Two-dimensional H in an anisotropic trap, odd in x: finding a lower bound with a short, complete proof

An electron moves in the xz plane at distance r from a charge 1 fixed at the origin, and at distance ρ from the z axis. A harmonic trap centred on the origin has frequency 4 along z and 1.5 across. E is the lowest level that is odd in x. In atomic units
  H = −∇²/2 + V, with V = −1/r + 9ρ²/8 + 8z².
A large variational calculation gives a computed E, which guides the searches but is not used in the proofs. The task is to prove a lower bound without a basis set, and to find an upper bound.

The configurations are 0 ≤ ρ ≤ r, and V = −1/r + 8r² − 55ρ²/8. The lowest state is unique and has no nodes beyond those that its symmetry forces, so it is χ times a function of r and ρ², where χ = x. As ∇²χ = 0, ∇²(χf) = χΔf, where Δf = ∇²f + 2∇χ·∇f/χ. Then, off the axis,
  |∇r|² = 1, |∇ρ|² = 1, ∇r·∇ρ = ρ/r, Δr = 3/r, Δρ = 2/ρ.

The local energy of φ = χ exp(−S) is
  W = Hφ/φ = V + ΔS/2 − |∇S|²/2.
For any state ψ of this form, integration by parts gives ⟨ψ|H − W|ψ⟩ = ∫|∇ψ − ψ∇φ/φ|²/2 ≥ 0, so E ≥ inf W (Barta's inequality). Here S must be finite inside the region. It may have cusps, but no kink across a line, which would add a delta function to W. To be checked by hand, the proof must be short, so allow at most 15 terms in the numerator of W minus a constant, as one fraction in r and ρ. Limits are for ε → 0⁺. Proved bounds are rounded outwards.

A beam search adds simple terms to S one at a time, within that limit, with constants sized from the variational calculation. At each step it keeps up to three forms of S, judged by their gap to the computed E and the length of the numerator, and in all it tries about 35. The steps below retrace the winning form, and show in hindsight that all but the last fall short of the final bound. Each new term is compared with others that are picked afterwards, from those that do clearly worse, or from the best few of those that are too long for the search.

Start with S = αr, for which
  W = (3α − 2)/(2r) − α²/2 + 8r² − 55ρ²/8.
A search over simple configurations finds one that bounds inf W from above.
  At r = 0.8, ρ = 0.8 (perpendicular to the axis), W is W₁ = −α²/2 + 15α/8 − 53/100.
So inf W ≤ W₁ = 3929/3200 − (8α − 15)²/128. Whatever the coefficients, that is at most 1.3.

Some candidates for a term βf, with all the coefficients optimized (computed):
  f | terms in the numerator | best β | inf W
  ln(2 + r) | 9 | −7.0 | 1.58
  r² | 5 | 0.61 | 1.78
  ρ²/(1 + r²) | 21 | −0.96 | 1.93
  (r² − ρ²)²/r² | 12 | no gain (meaning under about 1% of what is left to gain)
  ρ²/(2 + r)² | 20 | −5.4 | 1.80
Another candidate within the limit, ρ⁴/r³, does better at this step. But the winning form has f = r², for which Δf = 8, so that S = αr + βr² and
  W = (3α − 2)/(2r) + 4β + 8r² − 55ρ²/8 − (α + 2βr)²/2.
A search over simple configurations finds a few that bound inf W from above.
  At r = ε, ρ = ε (at the origin, perpendicular to the axis), εW tends to C₁ = 3α/2 − 1, which must not be negative.
  At r = 1.2, ρ = 1.2 (perpendicular to the axis), W is W₁ = −α²/2 − 12αβ/5 − 72β²/25 + 5α/4 + 4β + 59/75.
So inf W ≤ W₁ + 5C₁/18 = −α²/2 − 12αβ/5 − 72β²/25 + 5α/3 + 4β + 229/450 = 427/225 − (15α + 36β − 25)²/450. Whatever the coefficients, that is at most 1.9.

Some candidates for a term γf, with all the coefficients optimized (computed):
  f | terms in the numerator | best γ | inf W
  r(r² − ρ²)/(0.5 + r) | 16 | 1.4 | 2.69
  ρ²/r | 9 | −0.20 | 1.85
  ρ⁶/r⁵ | 11 | −0.18 | 2.06
  rρ²/(0.5 + r) | 16 | −1.6 | 2.53
  ρ⁴/r² | 11 | −0.52 | 2.62
  r²/(2 + r) | 13 | −0.48 | 1.84
The winning form has f = ρ⁴/r², for which Δf = 20ρ²/r² − 16ρ⁴/r⁴, so that S = αr + βr² + γρ⁴/r² and
  W = (3α − 2)/(2r) + 4β + 10γρ²/r² − 8γρ⁴/r⁴ + 8r² − 8γ²ρ⁶/r⁴ − 55ρ²/8 − (α + 2βr − 2γρ⁴/r³)²/2 − 4γρ⁴(α + 2βr − 2γρ⁴/r³)/r³.
A search over simple configurations finds a few that bound inf W from above.
  At r = ε, ρ = ε (at the origin, perpendicular to the axis), εW tends to C₁ = 3α/2 − 1, which must not be negative.
  At r = 0.7, ρ = 0.6 (at 59° to the axis), W is W₁ = −α²/2 − 7αβ/5 − 1296αγ/1715 − 49β²/50 − 1296βγ/1225 − 2052864γ²/2941225 + 15α/7 + 4β + 7272γ/2401 + 23/1400.
  At r = 1.2, ρ = 1.2 (perpendicular to the axis), W is W₂ = −α²/2 − 12αβ/5 − 12αγ/5 − 72β²/25 − 144βγ/25 − 72γ²/25 + 5α/4 + 4β + 2γ + 59/75.
So inf W ≤ 2W₁/3 + W₂/3 + 2C₁/7 = −α²/2 − 26αβ/15 − 2236αγ/1715 − 121β²/75 − 3216βγ/1225 − 4192152γ²/2941225 + 191α/84 + 4β + 19346γ/7203 − 79/6300, which is concave. Whatever the coefficients, that is at most 2.71.

Some candidates for a term δf, with all the coefficients optimized (computed):
  f | terms in the numerator | best δ | inf W
  ln(0.1 + r² − ρ²) | 34 | −0.043 | 2.68
  (r² − ρ²)²/(0.5 + r)² | 42 | 0.81 | 2.79
  (r² − ρ²)²/r² | 12 | 0.50 | 2.87
  ρ²/r | 14 | 0.041 | 2.63
The winning form has f = (r² − ρ²)²/r², for which Δf = −4 + 20ρ²/r² − 16ρ⁴/r⁴, so that S = αr + βr² + γρ⁴/r² + δ(r² − ρ²)²/r².
The optimum has α ≈ 0.667, β ≈ 1.18, γ ≈ −0.554 and δ ≈ 0.504. To leave room to round the coefficients, aim for E ≥ 2.86. No short proof of that is found, nor of E ≥ 2.84, so settle for E ≥ 2.8. The best bound proved along the way is E ≥ 2.86, with S = 27r/40 + 47r²/40 − 11ρ⁴/(20r²) + (r² − ρ²)²/(2r²), but its proof is not short enough to check by hand.

Round the coefficients to fractions one at a time, optimizing the rest again. Repeat with larger denominators, and keep the shortest proof found. With S = 2r/3 + 17r²/15 − 8ρ⁴/(15r²) + (r² − ρ²)²/(2r²),
  ∂S/∂r = −(r² − ρ²)²/r³ + 2(r² − ρ²)/r + 2/3 + 34r/15 + 16ρ⁴/(15r³)
  ∂S/∂ρ = −2ρ(r² − ρ²)/r² − 32ρ³/(15r²)
  ΔS = 2/r + 106/15 − 2ρ²/(3r²) + 8ρ⁴/(15r⁴)
Multiply W − 2.8 by D = 1800r⁶, which is positive, one part at a time:
  D(V − 2.8) = −1800r⁵ − 5040r⁶ + 14400r⁸ − 12375r⁶ρ²
  DΔS/2 = 1800r⁵ + 6360r⁶ − 600r⁴ρ² + 480r²ρ⁴
  D|∇S|²/2 = 4(10r³ + 49r⁴ + ρ⁴)² − 16ρ²(10r³ + 49r⁴ + ρ⁴)(15r² + ρ²) + 16r²ρ²(15r² + ρ²)²
    = 400r⁶ + 3920r⁷ − 2400r⁵ρ² − 80r³ρ⁴ + 9604r⁸ − 8160r⁶ρ² + 88r⁴ρ⁴ − 224r²ρ⁶ − 12ρ⁸
  N = D(W − 2.8) = 920r⁶ − 600r⁴ρ² + 480r²ρ⁴ − 3920r⁷ + 2400r⁵ρ² + 80r³ρ⁴ + 4796r⁸ − 4215r⁶ρ² − 88r⁴ρ⁴ + 224r²ρ⁶ + 12ρ⁸
Put ρ = rv, with r ≥ 0 and 0 ≤ v ≤ 1. Then
  N = 920r⁶ − 3920r⁷ + 4796r⁸ − 600r⁶v² + 2400r⁷v² − 4215r⁸v² + 480r⁶v⁴ + 80r⁷v⁴ − 88r⁸v⁴ + 224r⁸v⁶ + 12r⁸v⁸
Rounding each coefficient down gives N ≥ 2Q, where
  Q = r⁶Q₁
  Q₁ = 460 − 1960r + 2395r² − 300v² + 1200rv² − 2110r²v² + 240v⁴ + 40rv⁴ − 44r²v⁴ + 112r²v⁶ + 6r²v⁸
    Its terms come closest to cancelling near r = 1.1, v² = 1, so try simple squares, including some that are small there, and choose among them by linear programming:
    = 400(1 − 2r)²(1 − v²) + (15 + 7v²)(3 − 9r + 7rv²)²/3 + 13(1 − 7r + 6v²)²/2 + r(1 − v²)(69r + 58v² + 4rv⁴) + 17/2 + r + 5r²/2 + v² + 4rv² + 6v⁴ + r²v⁴ + 5r²v⁶/3 + 6r²v⁸
In the final forms, every term is a product of squares and of factors that are nonnegative in the allowed ranges, so W ≥ 2.8 everywhere, and E ≥ 2.8.

For an upper bound, try ψ = χP exp(−S), with S = αr and P a polynomial. With the parameters optimized (computed), a constant polynomial gives 3.733. Add up to three more terms, one at a time, for as long as each closes at least 5% of the gap to the computed E and leaves the working short.
For the first of them, eight candidates are tried. The best, and a few of those that do clearly worse, would give:
  ρ²: 3.192
  r: 3.407
  r²: 3.349
Keep ρ².
The other seven are tried for the next term, and are listed in the same way:
  r² − ρ²: 3.142
  rρ²: 3.121
  r⁴: 3.126
  r: 3.109
Keep r.
The other six are tried for the next term, and are listed in the same way:
  r³: 3.037
  r⁴: 3.046
  ρ⁴: 3.065
Keep r³.

Take S = 10r/3 and P = 1 + 6ρ² + 4r − 2r³. By the variational principle E ≤ ⟨WP² + |∇P|²/2⟩/⟨P²⟩, where ⟨X⟩ is the mean of X with weight |χ|² exp(−2S). Here
  W = V + ΔS/2 − |∇S|²/2 = 4/r − 50/9 + 8r² − 55ρ²/8
  P² = 1 + 8r + 16r² + 12ρ² − 4r³ + 48rρ² − 16r⁴ + 36ρ⁴ − 24r³ρ² + 4r⁶
  |∇P|²/2 = 8 + 48ρ²/r − 24r² + 72ρ² − 72rρ² + 18r⁴
Averaged over directions with weight |χ|², ρ² → 3r²/4, ρ⁴ → 5r⁴/8 and ρ⁶ → 35r⁶/64. The radial integral has the weight r³, with r from 0 to ∞. Every integrand is then a polynomial times an exponential, and ∫rⁿ exp(−kr) = n!/kⁿ⁺¹.
With the exact means, ⟨P²⟩ ≈ 26.344 and ⟨WP² + |∇P|²/2⟩ ≈ 80.108, which proves E ≤ 3.041.

Together, 2.8 ≤ E ≤ 3.041, a window of 0.241.